A lower bound from overlapping impurity models for an icosahedron in the Hubbard model

The 12 sites have one orbital each, and the 30 bonds are 1–2–…–7, 8–9–10–11–12, 1–6, 1–8, 1–9, 1–12, 2–6, 2–7, 2–9, 3–7, 3–9, 3–10, 4–7, 4–10, 4–11, 5–7, 5–11, 5–12, 6–12, 8–10, 8–11 and 8–12. The Hamiltonian is H = −t Σ hᵢⱼ + U Σ nᵢ↑nᵢ↓, where hᵢⱼ = Σσ (c†ᵢσ cⱼσ + h.c.) hops along a bond. Here t = 1 and U = 4, so energies are in units of t.

We bound E₀, the lowest energy of this finite lattice model with 14 electrons, by writing H as small impurity models plus free electrons.

Bounds are rounded outwards (lower ones down, upper ones up). Gaps and their percentages come from the printed numbers.

The one-electron levels are −5, −2.236 (three times), 1 (five times) and 2.236 (three times), so 14 free electrons leave an open shell, with six in the five orbitals at 1. The best determinant found, with Sᶻ = 1, gives −3.183 and a Lanczos vector of spin 0 over 627,264 determinants gives E₀ ≤ −4.434. The difference, 1.251, serves as the correlation energy.

Let P be the spin-summed density matrix of free electrons at a temperature τ. For τ = 2, the best of seven tried for single sites, the chemical potential is 0.99 and the occupations, each rounded from its full value, are 1.90, 1.67 (×3), 1.00 (×5) and 0.70 (×3). In P, site i is tied to just one other orbital, its bath fᵢ ∝ Σ Pᵢⱼcⱼ over j ≠ i. Since 4n↑n↓ = 2(n − 1)² + 2(n − 1), we take from H, for each site, the two-orbital piece 2(nᵢ − 1)² − vΣσ(c†ᵢσfᵢσ + h.c.) + a(nᵢ − 1) + b(Σσ f†ᵢσfᵢσ − 1), with fᵢ normalized. What remains has no interaction, and the lowest energies of all the parts add up to a lower bound, although the fᵢ overlap. A piece's lowest energy is taken over all electron numbers. Below, fᵢ is row i of 100P, rounded and without its smallest entries, for the first of the equivalent sites; v, a and b are tuned; and the slack is the piece's mean in the symmetry-averaged trial state less its bound.

sites | fᵢ ∝ | v | a | b | energy ≥ | slack
1, 2, 3, 4, 5, 6, 7, 8, 9, 10, 11, 12 | 18c₂ + 18c₆ + 18c₈ + 18c₉ + 18c₁₂ − 3c₃ − 3c₅ − 3c₇ − 3c₁₀ − 3c₁₁ − 2c₄ | 0.79 | −1.34 | −0.53 | −0.9246 | 0.145

The 12 pieces add up to at least −11.0952. H's one-body matrix less theirs has eigenvalues e = 0.856, 1.758 (three times), 1.774 (five times) and 2.479 (three times), and the remainder is Σ e(n − 1) over those orbitals, plus (U/2)(14 − 12) = 4. With 14 electrons Σ e(n − 1) is at least 0.467, so E₀ ≥ 4 + 0.467 − 11.0952 = −6.6282. The 12 pieces' slacks add up to 1.740, which is 79% of the 2.1942 between this and the upper bound.

With P unrounded, τ sets how far the baths reach. A piece can also be a bond with its baths (orthogonalized to it and each other), any one-body terms and tuned shares of U. Each bound is found and verified in about 0.06 s for sites and 0.2 s for bonds, and gaps are shares of the correlation energy.

τ | neighbours' share of Σ Pᵢⱼ², i ≠ j | E₀ ≥ from 12 sites | gap | E₀ ≥ from 30 bonds | gap
0.1 | 74% | −8.125 | 295% | −7.361 | 234%
0.2 | 74% | −8.120 | 295% | −7.355 | 233%
0.3 | 76% | −8.058 | 290% | −7.310 | 230%
0.5 | 82% | −7.648 | 257% | −7.082 | 212%
0.7 | 86% | −7.216 | 222% | −6.833 | 192%
1 | 90% | −6.871 | 195% | −6.634 | 176%
2 | 97% | −6.636 | 176% | −6.478 | 163%

At τ = 2, the 80 connected triples with their baths (up to six orbitals, 14 s) give E₀ ≥ −6.315, a gap of 150%. Without baths, the bounds and gaps are −9.417 (398%) for sites, −9.279 (387%) for bonds, −8.645 (337%) for triples and −8.118 (294%) for connected sets of four. At best, −6.315 ≤ E₀ ≤ −4.434. At other U, the best of those temperatures give:

U | best determinant | E₀ ≤ | τ | E₀ ≥ from sites | gap | τ | E₀ ≥ from bonds | gap
0.5 | −15.5471 | −15.5759 | 2 | −16.0258 | 1562% | 2 | −16.0008 | 1475%
1 | −13.690 | −13.802 | 2 | −14.636 | 745% | 2 | −14.585 | 699%
2 | −10.019 | −10.445 | 2 | −11.854 | 331% | 2 | −11.753 | 307%
8 | 7.136 | 5.677 | 2 | 2.408 | 224% | 2 | 2.750 | 201%